Casimir bounds for a Heisenberg magnet on a graph of eight sites and 13 bonds

Site i has spin sᵢ and spin vector Sᵢ (ħ = 1). Enclose the lowest eigenvalue E₀ of
  (a) H = 2S₁·S₂ + 2S₁·S₃ + 2S₂·S₃ + S₂·S₄ + 2S₃·S₄ + 4S₃·S₅ + S₄·S₅ + 4S₄·S₆ + S₅·S₆ + 2S₅·S₇ + 2S₅·S₈ + S₆·S₈ + 4S₇·S₈, with spin 2 on sites 1, 2 and 7; 3/2 on sites 3, 5 and 6; 1 on sites 4 and 8
  (b) H = 2S₁·S₂ + S₁·S₃ + 2S₂·S₃ + S₂·S₄ + 2S₃·S₄ + S₃·S₅ + S₄·S₅ + S₄·S₆ + 2S₅·S₆ + 2S₅·S₇ + 2S₅·S₈ + 2S₆·S₈ + 2S₇·S₈, with spin 1/2 on sites 1, 3, 4, 5, 7 and 8; 5/2 on sites 2 and 6

Bounds are rounded outwards (lower ones down, upper ones up). Percentages come from the rounded numbers as printed.

(a) Giving each term its own lowest eigenvalue, E₀ ≥ −391/4. Larger blocks can do better, and the addition of angular momenta solves some of them.

If the spins of two groups of sites add up to p ≥ q, the scalar product of their spin vectors is at least −q(p + 1). Allowing stars (a site with some of its neighbours), write H as the sum of the left sides in
  2S₁·S₂ ≥ −2·2·3 = −12
  3S₄·S₆ ≥ −3·1·(5/2) = −15/2
  3S₇·S₈ ≥ −3·1·3 = −9
  2S₃·(S₁ + S₂ + S₄ + S₅) ≥ −2·(3/2)·(15/2) = −45/2
  S₄·(S₂ + S₆) ≥ −1·(9/2) = −9/2
  S₅·(S₃ + S₇ + S₈) ≥ −(3/2)·(11/2) = −33/4
  S₅·(S₃ + S₄ + S₆ + S₇ + S₈) ≥ −(3/2)·8 = −12
  S₈·(S₆ + S₇) ≥ −9/2
The shared terms add up: 3 + 1 = 4 for S₄·S₆, S₇·S₈; 2 + 1 + 1 = 4 for S₃·S₅; 1 + 1 = 2 for S₅·S₇, S₅·S₈. So E₀ ≥ −321/4 = −80.25.

Over all pairs of a group with total spin S, Σ Sᵢ·Sⱼ = [S(S+1) − Σ sᵢ(sᵢ+1)]/2. Allowing fully connected groups, write H as the sum of the left sides in
  2S₃·S₅ ≥ −2·(3/2)·(5/2) = −15/2
  3S₄·S₆ ≥ −15/2
  S₇·S₈ ≥ −1·3 = −3
  S₄·(S₂ + S₃ + S₆) ≥ −1·6 = −6
  S₅·(S₃ + S₆) ≥ −(3/2)·4 = −6
  S₈·(S₆ + S₇) ≥ −9/2
  2[S₁·S₂ + S₁·S₃ + S₂·S₃] ≥ 2(3/4 − 2·6 − 15/4)/2 = −15
  S₃·S₄ + S₃·S₅ + S₄·S₅ ≥ (0 − 2·(15/4) − 2)/2 = −19/4
  2[S₅·S₇ + S₅·S₈ + S₇·S₈] ≥ 2(3/4 − 15/4 − 6 − 2)/2 = −11
Here 2 + 1 + 1 = 4 for S₃·S₅; 3 + 1 = 4 for S₄·S₆; 1 + 1 + 2 = 4 for S₇·S₈; 1 + 1 = 2 for S₃·S₄. So E₀ ≥ −261/4 = −65.25. Allowing bipartite blocks (two groups with every bond between them) gains nothing.

For an upper bound, take the state with
  S₃ + S₆ (spin 3) and S₄ + S₅ (spin 5/2) coupled to spin 1/2 up, with scalar product −10 and ⟨S₃ᶻ⟩ = ⟨S₆ᶻ⟩ = 2/3, ⟨S₄ᶻ⟩ = −1/3, ⟨S₅ᶻ⟩ = −1/2
  S₇ and S₈ coupled to spin 1 up, with scalar product −3 and ⟨S₇ᶻ⟩ = 3/2, ⟨S₈ᶻ⟩ = −1/2
  the singlet S₁·S₂ = −6
The moments follow from a rule: if spins p and q are coupled to total spin S with Sᶻ = S, the first has the mean z component [S(S+1) + p(p+1) − q(q+1)]/(2S + 2). In a group of sites at its largest spin p, Sᵢ acts as sᵢ/p times the group's spin, and an inner bond gives sᵢsⱼ. A bond between separate factors of the state gives ⟨Sᵢᶻ⟩⟨Sⱼᶻ⟩. This gives ⟨H⟩ = 2·(−6) + 2·(−2) + 4·(−3) + 3/2 + 4·(−2) − 3 + 2·(−1/2)·(3/2) + 2·(−1/2)·(−1/2) + (2/3)·(−1/2) + 4·(−3) = −305/6 ≤ −50.8333.

Hence −65.25 ≤ E₀ ≤ −50.8333, a gap of 28% of the trial energy's depth below the spectrum's mean (at 0).

(b) Term by term, E₀ ≥ −103/4.

Allowing stars, write H as the sum of the left sides in
  S₁·S₂ ≥ −(1/2)·(7/2) = −7/4
  S₂·(S₁ + S₃) ≥ −1·(7/2) = −7/2
  S₃·(S₁ + S₂ + S₄) ≥ −(1/2)·(9/2) = −9/4
  S₄·(S₂ + S₃ + S₆) ≥ −(1/2)·(13/2) = −13/4
  S₅·(S₆ + S₇) ≥ −(1/2)·4 = −2
  S₅·(S₃ + S₄ + S₆ + S₇ + S₈) ≥ −(1/2)·(11/2) = −11/4
  S₈·(S₆ + S₇) ≥ −2
  S₈·(S₅ + S₆ + S₇) ≥ −9/4
Here 1 + 1 = 2 for S₁·S₂, S₂·S₃, S₃·S₄, S₅·S₆, S₅·S₇, S₅·S₈, S₆·S₈, S₇·S₈. So E₀ ≥ −79/4 = −19.75.

Allowing fully connected groups, write H as the sum of the left sides in
  S₁·S₂ ≥ −7/4
  (1/2)S₆·S₈ ≥ −(1/2)·(1/2)·(7/2) = −7/8
  (1/2)S₃·(S₂ + S₄ + S₅) ≥ −(1/2)·(1/2)·(9/2) = −9/8
  (1/2)S₄·(S₂ + S₃ + S₆) ≥ −(1/2)·(1/2)·(13/2) = −13/8
  (3/4)S₅·(S₆ + S₇) ≥ −(3/4)·(1/2)·4 = −3/2
  (3/4)S₈·(S₆ + S₇) ≥ −3/2
  S₁·S₂ + S₁·S₃ + S₂·S₃ ≥ (15/4 − 2·(3/4) − 35/4)/2 = −13/4
  (1/2)[S₂·S₃ + S₂·S₄ + S₃·S₄] ≥ (1/2)(15/4 − 35/4 − 2·(3/4))/2 = −13/8
  (1/2)[S₃·S₄ + S₃·S₅ + S₄·S₅] ≥ (1/2)(3/4 − 3·(3/4))/2 = −3/8
  (1/2)[S₄·S₅ + S₄·S₆ + S₅·S₆] ≥ (1/2)(15/4 − 2·(3/4) − 35/4)/2 = −13/8
  (3/4)[S₅·S₆ + S₅·S₈ + S₆·S₈] ≥ (3/4)(15/4 − 2·(3/4) − 35/4)/2 = −39/16
  (5/4)[S₅·S₇ + S₅·S₈ + S₇·S₈] ≥ (5/4)(3/4 − 3·(3/4))/2 = −15/16
Here 1 + 1 = 2 for S₁·S₂; 1/2 + 3/4 + 3/4 = 2 for S₆·S₈; 1/2 + 1 + 1/2 = 2 for S₂·S₃; 1/2 + 1/2 + 1/2 + 1/2 = 2 for S₃·S₄; 1/2 + 1/2 = 1 for S₃·S₅, S₂·S₄, S₄·S₆, S₄·S₅; 3/4 + 1/2 + 3/4 = 2 for S₅·S₆; 3/4 + 5/4 = 2 for S₅·S₇, S₇·S₈, S₅·S₈. So E₀ ≥ −149/8 = −18.625. Allowing bipartite blocks gains nothing.

For an upper bound, take the state with
  S₁ + S₃ (spin 1) and S₂ coupled to spin 3/2 up, with scalar product −7/2 and ⟨S₁ᶻ⟩ = ⟨S₃ᶻ⟩ = −3/10, ⟨S₂ᶻ⟩ = 21/10
  S₆ + S₇ (spin 3) and S₄ + S₅ + S₈ (spin 3/2) coupled to spin 3/2 up, with scalar product −6 and ⟨S₄ᶻ⟩ = ⟨S₅ᶻ⟩ = ⟨S₈ᶻ⟩ = −3/10, ⟨S₆ᶻ⟩ = 2, ⟨S₇ᶻ⟩ = 2/5
This gives ⟨H⟩ = 2·(−7/4) + 1/4 + 2·(−7/4) + (21/10)·(−3/10) + 2·(−3/10)·(−3/10) + (−3/10)·(−3/10) + 1/4 − 5/3 + 2·(−5/3) + 2·(−1/3) + 2·(1/4) + 2·(−5/3) + 2·(−1/3) = −1202/75 ≤ −16.0266.

Hence −18.625 ≤ E₀ ≤ −16.0266, a gap of 16% of the trial energy's depth below the spectrum's mean (at 0). Numerically (uncertified) E₀ ≈ −16.4102, so the lower bound has 85% of the slack.